Bose–Hubbard model on the chain with third neighbours at fixed chemical potential: moment bootstrap

Each site of the infinite chain with third neighbours (short bonds join i to i + 1, and long bonds i to i + 3) holds any number of bosons, n = b†b. A site has 2 short bonds and 2 long bonds.
H = −Σ_short (b_i†b_j + h.c.) − ¼ Σ_long (b_i†b_j + h.c.) + 8 Σ n_i(n_i − 1) − 16 Σ n_i.
Bound e, the lowest energy per site over all particle numbers.

Bounds and proved ranges are rounded outwards (lower ends down, upper ends up). Gaps come from the rounded bounds.

For a first lower bound, dropping (b_i − b_j)†(b_i − b_j) ≥ 0 from every bond leaves 8n(n − 1) − (37/2)n on each site. For n = 0, 1, 2, … this convex function starts 0, −37/2, −21, −15/2, 22, so e ≥ −21.

Trial states give the upper bounds −17.691 from a mean-field product with ⟨n⟩ = 1.57 and |⟨b⟩| = 0.93; −17.833 from a product of clusters of 4 sites; −17.882, −17.921, −17.935 and −17.937 from matrix-product states of bond dimension 2, 4, 8 and 12.

The bootstrap works with the moments of a large periodic lattice's ground state, which stays a ground state when averaged over the space group, complex conjugation and the global phase. Let 1 be a neighbour of site 0 across a short bond and 2 be a neighbour across a long bond, and average over the choices. Then
e = −16⟨n⟩ + 8⟨b†²b²⟩ − 2⟨b₀†b₁⟩ − ½⟨b₀†b₂⟩.
Minimizing this under constraints that the ground state obeys gives a lower bound. For any operators O, the matrix ⟨O†O′⟩ is positive (positivity), and ⟨[H, O]⟩ = 0 (stationarity). As no O can lower the energy, the matrix G(O, O′) = ½⟨O†[H, O′] + O′†[H, O]⟩ is positive too (stability). For example,
G(b, b) = 16⟨n⟩ − 16⟨b†²b²⟩ + 2⟨b₀†b₁⟩ + ½⟨b₀†b₂⟩
G(b†, b†) = −16 + 16⟨n⟩ + 16⟨b†²b²⟩ − 2⟨b₀†b₁⟩ − ½⟨b₀†b₂⟩
G(n, n) = 2⟨b₀†b₁⟩ + ½⟨b₀†b₂⟩
G(b², b²) = 16⟨b†²b²⟩ − 32⟨b†³b³⟩ + 4⟨b₀†²b₀b₁⟩ + ⟨b₀†²b₀b₂⟩
G(b†b², b†b²) = −32⟨b†³b³⟩ − 16⟨b†⁴b⁴⟩ + 4⟨b₀†²b₀b₁⟩ + ⟨b₀†²b₀b₂⟩ + 2⟨b₀†³b₀²b₁⟩ + ½⟨b₀†³b₀²b₂⟩
G(b†², b†²) = −32 + 128⟨n⟩ + 176⟨b†²b²⟩ + 32⟨b†³b³⟩ − 8⟨b₀†b₁⟩ − 2⟨b₀†b₂⟩ − 4⟨b₀†²b₀b₁⟩ − ⟨b₀†²b₀b₂⟩
G(b, b†b²) = −16⟨b†³b³⟩ + 2⟨b₀†²b₀b₁⟩ + ½⟨b₀†²b₀b₂⟩

The first rung is positivity for the operators 1, b₀², b₀³, and b, b† and n on site 0 and its 4 neighbours. Later rungs add stationarity and stability, which grow with the moments in use, and these groups of operators with their adjoints (not counting any that the first rung has):
hops (8 operators): b_i†b_j, n_j on bonds at site 0
far (48 operators): b within five steps
two-step (24 operators): b_i†b_k for two-step paths that contain site 0
cubics (42 operators): b_i, n_i b_i, n_i b_j, b_i†b_j² on the hops' bonds
pairs (17 operators): b_i², b_i b_j there
quartics (25 operators): b_i†²b_i², b_i†²b_i b_j, n_i n_j there
integers: ⟨O†(n₀ − m)(n₀ − m − 1)O′⟩ is positive, for m = 0…3 and O of degree 2 or less
Each dual certificate is checked in interval arithmetic. Its residual is controlled by a priori bounds ⟨b†ᵏbᵏ⟩ ≤ 2.2, 2.5, 1.8, 0.55, … for k = 1, 2, …, which follow from G(bᵏ, bᵏ) ≥ 0.

Each row keeps the earlier constraints. Where there was a choice, the first column shows the gap that each candidate would leave, and the best was taken. Gaps to −17.937 are relative to the size of the best trial state's hopping energy, which is 2.39.
gap if added | added | moments | largest matrix | e ≥ | gap | seconds (other candidates excluded)
– | first rung | 13 | 6 | −21.946 | 168% | 0.03
– | stationarity and stability | 21 | 6 | −21.946 | 168% | 0.02
hops 45%, far 168%, two-step 112%, cubics 71%, pairs 168%, quartics 85%, integers 128% | hops | 121 | 14 | −19.024 | 45% | 0.06
far 45%, two-step 37%, cubics 44%, pairs 45%, quartics 17%, integers 44% | quartics | 295 | 39 | −18.348 | 17% | 0.2
far 17%, two-step 13%, cubics 17%, pairs 17%, integers 14% | two-step | 643 | 63 | −18.254 | 13% | 1
far 13%, cubics 13%, pairs 13%, integers 9.9% | integers | 687 | 63 | −18.174 | 9.9% | 1
far 9.8%, cubics 9.2%, pairs 9.9% | cubics | 995 | 63 | −18.157 | 9.2% | 3
far 7.5%, pairs 9.1% | far | 1653 | 63 | −18.117 | 7.5% | 11
– | pairs | 1653 | 63 | −18.116 | 7.5% | 11
The last rung has 202 stationarity equations. Its gap is 33% without stability, 15% without quartics, 13% without hops, 12% without integers, 9.8% without cubics, 9.1% without far, 9.1% without two-step, 8.0% without stationarity and still 7.5% without pairs.

Some optimal moments of the first and last rungs follow. They are uncertified, and quantities at an optimum use their unrounded values. Extremizing a moment on the last rung, with the energy held below the best trial state's, proves a range for it. A dash marks a first-rung moment that isn't in e, or a range that wasn't calculated.
moment | first rung | last rung | proved range
⟨n⟩ | 1.66 | 1.60 | 1.41 to 1.77
⟨b†²b²⟩ | 1.09 | 1.24 | 0.86 to 1.60
⟨b₀†b₁⟩ | 1.66 | 1.03 | 0.87 to 1.12
⟨b₀†b₂⟩ | 1.656 | 0.860 | –
⟨n₀n₁⟩ | – | 2.455 | –
⟨b†³b³⟩ | – | 0.122 | –
At the last optimum, G(b, b†b²)² ≤ G(b, b) G(b†b², b†b²) reads 0.901² ≤ 8.18 × 2.13. The density is strictly between 1 and 2, which excludes a Mott insulator of integer filling. In all, −18.116 ≤ e ≤ −17.937. Fitted to the last rung's moments, the operator A ≈ b₀ + 2.11n₀b₀ − 1.97 Σ_short b_j − 0.64 Σ_long b_j + 0.82n₀ Σ_short b_j + 0.33n₀ Σ_long b_j − 0.37 Σ_short n_j b_j − 0.35 Σ_long n_j b_j has ⟨A†A⟩ = 0.068 before rounding, against 1.6 for its first term alone, so its square is a nearly tight constraint.

With stationarity, stability, hops, quartics and two-step added, at other chemical potentials:
coefficient of Σ n | e ≥ | trial state's e | ⟨n⟩
−8 | −8.324 | −8.278 | 0.963 to 1.031
−12 | −12.57 | −12.40 | 1.02 to 1.40
−20 | −25.42 | −24.96 | 1.66 to 2.05
−24 | −33.25 | −32.90 | 1.86 to 2.27